⁶²Zn in the p3/2–f5/2–p1/2 shell model with a Gaussian force, spin 0

⁶²Zn is modelled as two protons and four neutrons outside an inert ⁵⁶Ni core, in the finite basis of the orbits 1p3/2, 0f5/2 and 1p1/2 at ε = 0, 0.8 and 1.1 MeV. They interact only through the force v exp(−r₁₂²/b²), for oscillator orbitals of length b, with v = −36, −24, 12 and 60 MeV in triplet-even, singlet-even, triplet-odd and singlet-odd states. Bound E, the lowest of the 216 levels with spin I = 0.

Bounds are rounded outwards (lower ones down, upper ones up). Gaps come from the printed numbers, and each set of other percentages is rounded to sum to 100%, counting any unlisted rest.

Diagonal elements of the interaction V, in MeV:
p3/2–p3/2, J = 0…3: −1.33, −0.19, −0.18, −2.10
p3/2–f5/2, J = 1…4: −2.56, −1.05, −0.62, −0.33 (T = 0) and 0.60, 0.21, 0.15, −0.42 (T = 1)
p3/2–p1/2, J = 1, 2: −1.88, −2.10 (T = 0) and 0.43, −0.79 (T = 1)
f5/2–f5/2, J = 0…5: −0.69, 0.39, −0.17, −0.30, 0.05, −1.84
f5/2–p1/2, J = 2, 3: 0.14, −1.51 (T = 0) and −0.32, 0.26 (T = 1)
p1/2–p1/2, J = 0, 1: −0.45, −1.20
Between J = 0 pairs in p3/2, f5/2, p1/2, V ≈ [−1.33, −0.50, −1.25; −0.50, −0.69, −0.26; −1.25, −0.26, −0.45].

Average over all determinants of protons (p3/2)², neutrons (p3/2)⁴. Pair counts times means of the unrounded V, isospin 0 then 1, are 5·(−1.5291) + 10·(−0.3717) for p3/2–p3/2. With Σε = 0, this centroid, taken without regard to spin, is −11.36.

H is the sum over 15 pairs of V + (ε₁ + ε₂)/5, whose lowest eigenvalues, with their (J, T), are at least −3.252 (1, 0), −3.048 (1, 0), −2.250 (0, 1) and −2.146 (2, 0). So E ≥ 15·(−3.252) ≥ −48.78. By Yang's bound one pair state holds at most 6·20/(2·24) = 5/2 pairs, so filling the multiplets gives E ≥ (15/2)·(−3.252) + (15/2)·(−3.048) ≥ −47.25.

Minimizing ⟨H⟩ over two-body density matrices that obey necessary conditions gives a lower bound. Coupled to good angular momentum, the matrix has 63 entries, with ⟨I²⟩ = 0 and ⟨T²⟩ ≥ 2. D, Q and G require ⟨O†O⟩ ≥ 0 for O = aa, a†a† and a†a, and T1 and T2 require ⟨O†O + OO†⟩ ≥ 0 for a†a†a† and a†a†a, in blocks labelled by the rank and isospin of O. Where a row's optimum clearly violates a block not yet imposed, one is named. The last row gives up isospin averaging, to fix exactly Z = 2 valence protons.
conditions | blocks, largest size | E ≥ | gap | violated eigenvalue | time
D | 10, 5 | −32.75 | 311% | G(1, 0): −1.5 | 30 ms
DQ | 20, 5 | −32.75 | 311% | G(1, 0): −1.5 | 30 ms
DG | 22, 8 | −19.99 | 66% | T1(1/2, 1/2): −0.14 | 80 ms
DQG | 32, 8 | −19.99 | 66% | T1(1/2, 1/2): −0.14 | 80 ms
+T1 | 45, 22 | −19.60 | 58% | T2(3/2, 1/2): −0.16 | 0.3 s
+T2 | 60, 66 | −18.12 | 30% | – | 1 s
+sharp Z | 64, 130 | −16.86 | 5.6% | – | 20 s
From above, diagonalization (4,206 states, 0.2 s) gives −16.57. So −16.86 ≤ E ≤ −16.57 MeV, with the lower bound from the +sharp Z row, whose own certificate isn't printed. Gaps to that upper bound are shares of 5.21 MeV, the trial state's gain below the centroid.

In the trial state, the DQG certificate's squares make up its gap of 3.42 MeV (G 92%, D 8%). Of its 12 G blocks, these matter most. Listed, from unrounded values, are the lowest eigenvalue at the DQ optimum, the MeV lost if the block is dropped, its squares' value in the trial state, and the main transitions in its leading square (where that is well determined).
block | eigenvalue | loss | value | transitions
(1, 0) | −1.50 | 2.1 | 0.08 | –
(1, 1) | −0.30 | 1.1 | 2.60 | 29% p3/2→p3/2, 27% p1/2→p3/2, 20% f5/2→f5/2
(2, 0) | −1.16 | 0.42 | 0.08 | 50% f5/2→p3/2, 31% f5/2→p1/2, 6% p1/2→f5/2
(2, 1) | −0.22 | 0.34 | 0.34 | 46% f5/2→p1/2, 21% f5/2→p3/2, 14% p1/2→p3/2
(3, 0) | −1.13 | 0.098 | 0.04 | 47% f5/2→f5/2, 30% f5/2→p3/2, 22% f5/2→p1/2

The orbits' occupations (uncertified), and the number of pairs in the fullest J = 0 isotriplet:
optimum | p3/2 | f5/2 | p1/2 | pairs
DQ | 3.03 | 1.49 | 1.48 | 10.00
DQG | 3.97 | 0.47 | 1.56 | 1.80
+T1 | 3.54 | 1.02 | 1.44 | 1.71
+T2 | 3.95 | 0.77 | 1.28 | 1.90
diagonalization | 4.61 | 0.24 | 1.15 | 2.22

With ⟨H⟩ ≤ −16.57 added, the last rung proves that the lowest state has, on average, 3.75 to 5.11 nucleons in p3/2, 0.04 to 0.94 in f5/2 and 0.67 to 1.80 in p1/2. So p3/2 holds at least 0.89 fewer than the 6 of simple filling.